Two-sided bounds on the π ionization energies of phenothiazine

Phenothiazine, C₁₂H₉NS, has the SMILES c1ccc2c(c1)Nc1ccccc1S2, whose order numbers its heavy atoms. It is held planar, with these (y, z) in Å and their images under y → −y: C1 (3.67, −0.70), C2 (3.80, 0.69), C3 (2.65, 1.48), C4 (1.37, 0.91), C5 (1.25, −0.49), C6 (2.40, −1.28), N7 (0, −1.11), S14 (0, 1.99). Hydrogens lie on the outer bisectors, with C–H = 1.09 Å and N–H = 1.01 Å. Ĥ is the Coulomb Hamiltonian of 8 of its 16 valence π electrons (96 electrons in all are frozen) in 8 orbitals: π₅² π₆² π₇² π₈² of Hartree–Fock (RHF) in 6-31G, and the lowest 4 of the 6 virtual π combinations closest to the STO-3G space. Its rounded integrals define a finite-basis problem, not the continuum one. Energies are in eV, with totals counted from E(RHF) = −911.394 Eh. The Fock levels are π₅ −9.62 (16% each on C13 and C4), π₆ −9.52 (17% each on C11 and C2), π₇ −8.42 (15% each on C6 and C9), π₈ −6.78 (24% on S14), π₉ 5.45, π₁₀ 5.92 (17% each on C12 and C3), π₁₁ 6.19 (14% each on C12 and C3) and π₁₂ 7.15 (16% each on C11 and C2). Percentages are uncertified weights of orbitals on atoms and, below, of vectors in excitations i → a of the RHF determinant (only the largest are listed).

ψ is the lowest of 900 ¹A₁ states (in C₂v). Bound the vertical ionization energies I₁ ≤ I₂ ≤ …, counted within each symmetry, to ²B₁ and ²A₂ states of C₁₂H₉NS⁺ in the same orbitals, with trial spaces of up to n + 1 holes and n particles (1h, 2h1p, …) and sharp floors under higher levels. Bounds are rounded outwards. Widths are taken from the printed bounds; other table entries, intermediate steps and diagnostics use unrounded values.

As exceptions, the intervals for I + ε and comparisons between bounds come from the printed numbers. In the tables, the Ritz value θ₁ is an upper bound, and so is rounded up.

A converged Temple bound fixes ψ's energy at −1.5582. Counted from there, Ritz values θ_j are upper bounds on I_j. Let W be the Gram matrix of their residuals, with W₁₁ = σ₁². Let β_m be level m + 1, rounded down after an untimed diagonalization and proved by a Cholesky factorization, so that I_(m+1) ≥ β_m. If θ_m < β_m, the eigenvalues of the m×m matrix θ_j δ_jk − W_jk/√((β_m − θ_j)(β_m − θ_k)) are lower bounds on I₁ to I_m (Lehmann; Temple for m = 1).

²B₁ has 1176 states, beginning with 92% π₈ hole, 92% π₇ hole, 30% π₈² → π₁₂ and 53% π₈² → π₁₁, and β₁ = 8.57, β₂ = 13.84 and β₃ = 14.59. The bare π₈ hole has θ = 6.781 + 1.558, and 14% of its variance is from 2h1p terms; its largest part is 7.7% π₅ π₇ π₈ → π₁₀ π₁₁. At 3h2p, θ₁ = 6.900, θ₂ = 8.639, W₁₁ = 2.688, W₂₂ = 2.318 and |W₁₂| = 0.08909. Temple gives I₁ ≥ 6.900 − 2.688/(8.57 − 6.900) ≈ 5.29. For m = 2 the diagonal is 6.900 − 2.688/6.940 = 6.51 and 8.639 − 2.318/5.201 = 8.19, and the coupling 0.08909/√(6.940×5.201) = 0.0148, so I₁ ≥ 6.51 and I₂ ≥ 8.19.
space | size | ms | θ₁ | σ₁ | I₁ ≥ (m = 1) | I₁ ≥ (m = 2) | I₁ ≥ (m = 3) | I₂ without β₁
1h | 2 | 3 | 8.34 | 5.45 | −121 | 2.79 | – | [3.14, 9.98]
2h1p | 34 | 2 | 7.99 | 4.87 | −32.23 | 3.85 | – | [4.13, 9.72]
3h2p | 206 | 4 | 6.91 | 1.64 | 5.29 | 6.51 | – | [8.19, 8.64]
4h3p | 588 | 17 | 6.87 | 1.25 | 5.94 | 6.64 | 6.66 | [8.35, 8.62]
5h4p | 970 | 81 | 6.8264 | 0.245 | 6.7919 | 6.8177 | 6.8185 | [8.5650, 8.5728]
6h5p | 1142 | 130 | 6.8257 | 0.152 | 6.8124 | 6.8223 | 6.8226 | [8.5685, 8.5724]
At 1h, m = 2 is 23 times as tight as Temple.

²A₂ has 1176 states, beginning with 84% π₆ hole, 84% π₅ hole, 64% π₈² → π₉ and 41% π₈² → π₁₀, and β₁ = 9.87, β₂ = 13.05 and β₃ = 14.39. The bare π₆ hole has θ = 9.520 + 1.558, and 4.8% of its variance is from 2h1p terms; its largest part is 9.4% π₅ π₆ π₇ → π₁₀ π₁₁. At 5h4p, Temple gives I₁ ≥ 9.747 − 0.2088²/(9.87 − 9.747) ≈ 9.39.
space | size | ms | θ₁ | σ₁ | I₁ ≥ (m = 1) | I₁ ≥ (m = 2) | I₁ ≥ (m = 3) | I₂ without β₁
1h | 2 | 2 | 11.08 | 4.93 | – | −1.98 | – | [−1.20, 11.19]
2h1p | 34 | 2 | 10.88 | 4.74 | – | −0.35 | −109 | [4.21, 11.05]
3h2p | 206 | 3 | 9.82 | 1.48 | −28.68 | 9.13 | −18.80 | [9.34, 9.94]
4h3p | 588 | 15 | 9.79 | 1.22 | −7.99 | 9.33 | 9.46 | [9.57, 9.93]
5h4p | 970 | 72 | 9.7472 | 0.209 | 9.3922 | 9.7339 | 9.7376 | [9.8715, 9.8806]
6h5p | 1142 | 120 | 9.7468 | 0.148 | 9.5688 | 9.7400 | 9.7419 | [9.8750, 9.8802]
At 3h2p, m = 2 is 56 times as tight as Temple.

The best bounds, including those from β, compare with Koopmans' theorem (ε is the Fock level, as rounded) as follows, for the distinct tabulated levels enclosed to within 2 eV:
state | largest part | I | width/I | Koopmans' −ε | I + ε
1 ²B₁ | 92% π₈ hole | [6.8226, 6.8257] | 0.045% | 6.78 | [0.0426, 0.0457]
2 ²B₁ | 92% π₇ hole | [8.57, 8.5724] | 0.028% | 8.42 | [0.1500, 0.1524]
1 ²A₂ | 84% π₆ hole | [9.7419, 9.7468] | 0.050% | 9.52 | [0.2219, 0.2268]
2 ²A₂ | 84% π₅ hole | [9.8750, 9.8802] | 0.053% | 9.62 | [0.2550, 0.2602]